Relaxation rate of a birth–death process with stimulated and spontaneous emission

A count n = 0, 1, 2, … rises by one at rate b(n) = 2(n + 1) (stimulated and spontaneous emission) and falls by one at rate d(n) = 0.1n(n − 1) + 10n/(n² + 36) (pairwise competition + substrate-inhibited removal). Bound the generator's gap Δ, with no cut-off on n.

Bounds are rounded outwards (lower ones down, upper ones up), and the constant B in Hardy's inequality is rounded up. Percentages come from the printed bounds.

For any observable f, the differences f(n+1) − f(n) decay under a tridiagonal matrix whose row n is −d(n), a(n) = b(n) + d(n+1), −b(n+1). Constants drop out, so its lowest level is Δ. A positive trial vector with successive ratios v(n) gives Chen's Barta-type bound Δ ≥ inf κ(n), κ = a(n) − d(n)/v(n−1) − b(n+1)v(n).
With v = 1, κ = (n⁵ − 8n⁴ + 53n³ − 708n² + 562n − 11520)/[5(n² + 36)(n² + 2n + 37)], and runs −64/37, −1.57, −43/30, −1.30, −1.15, −0.986, …. Its least value is at n = 0, and gives no bound.

From π(n+1)/π(n) = b(n)/d(n+1), the equilibrium π runs 1.3×10⁻⁸, 9.8×10⁻⁸, 5.6×10⁻⁷, 2.7×10⁻⁶, 0.000011, 0.000038, 0.00012, 0.00033, 0.00084, 0.0019, 0.0039, 0.0073, 0.013, 0.020, 0.030, 0.042, 0.055, 0.067, 0.077, 0.085, 0.088, 0.087, …, with median 21. Hardy's inequality gives Δ ≥ 1/(4B), where B is the largest product of a tail's probability and the resistance Σ1/(πb) between it and the median. From the unrounded π, the largest on each side are 1.328×10⁻⁸ × 4.056×10⁷ for n ≤ 0 and 0.2005 × 1.116 for n ≥ 25. So Δ ≥ 1/(4 × 0.539) ≥ 0.463.

To force κ ≥ x, take p(n) = b(n+1)v(n) from the pivots p(n) = a(n) − x − b(n)d(n)/p(n−1). Long values of b, d and a are shown to five digits, but used unrounded:
n | b | d | a | p at x = 1.69, rounded down | at 1.7, up
0 | 2 | 0 | 84/37 | 0.58 | 0.571
1 | 4 | 10/37 | 4.7 | 1.14 | 1.11
2 | 6 | 0.7 | 109/15 | 1.89 | 1.79
3 | 8 | 19/15 | 648/65 | 2.91 | 2.61
4 | 10 | 128/65 | 782/61 | 4.36 | 3.58
5 | 12 | 172/61 | 95/6 | 6.38 | 4.69
6 | 14 | 23/6 | 1617/85 | 8.92 | 5.89
7 | 16 | 427/85 | 22.4 | 11.6 | 7.06
8 | 18 | 6.4 | 1688/65 | 14.3 | 7.96
9 | 20 | 518/65 | 1011/34 | 16.8 | 8.02
10 | 22 | 331/34 | 5291/157 | 19.2 | 5.3
11 | 24 | 1837/157 | 568/15 | 21.5 | −16.8
12 | 26 | 208/15 | 8658/205 | 23.7 | –
13 | 28 | 3328/205 | 46.803 | 25.9 | –
14 | 30 | 5453/290 | 4487/87 | 28.1 | –
15 | 32 | 1877/87 | 4128/73 | 30.2 | –
16 | 34 | 1792/73 | 4012/65 | 32.3 | –
17 | 36 | 1802/65 | 67.1 | 34.5 | –
18 | 38 | 31.1 | 72.679 | 36.7 | –
19 | 40 | 34.679 | 8552/109 | 38.9 | –
20 | 42 | 4192/109 | 84.440 | 41.2 | –
21 | 44 | 6748/159 | 90.623 | 43.6 | –
22 | 46 | 6061/130 | 97.007 | 46.1 | –
23 | 48 | 51.007 | 103.59 | 48.7 | –
24 | 50 | 55.592 | 110.38 | 51.6 | –
25 | 52 | 60.378 | 117.37 | 54.8 | –
26 | 54 | 65.365 | 10587/85 | – | –
As p(25) ≥ b(26), continue with v = 1. Then κ(26 + j) − 1.69 ≥ (20j⁵ + 2271j⁴ + 101706j³ + 2210595j² + 22653028j + 81580680)/[100(j² + 52j + 712)(j² + 54j + 765)] ≥ 0, so Δ ≥ 1.69. The pivot −16.8 shows that a finite block has a level at or below 1.7, so Δ ≤ 1.7.

The same two tests, with x optimized:
pivots kept | tail v | Δ ≥ | Δ ≤ | width over the best upper bound | seconds
5 | 1 | none | 1.712 | – | 0.2
10 | 1 | none | 1.6986 | – | 0.2
15 | 1 | 0.525 | 1.69794 | 69% | 0.2
20 | 1 | 1.27 | 1.69777 | 25% | 0.2
25 | 1 | 1.6953 | 1.69762 | 0.14% | 0.2
30 | 1 | 1.69727 | 1.69744 | 0.010% | 0.2
35 | 1 | 1.69732 | 1.69734 | 0.0012% | 0.2

So 1.69732 ≤ Δ ≤ 1.69734, a width of 0.0012% of the upper bound. Hardy reaches 27% of that bound. The test function n has ⟨b⟩/Var n ≈ 43.5/20.5, about 1.25 times that bound (uncertified).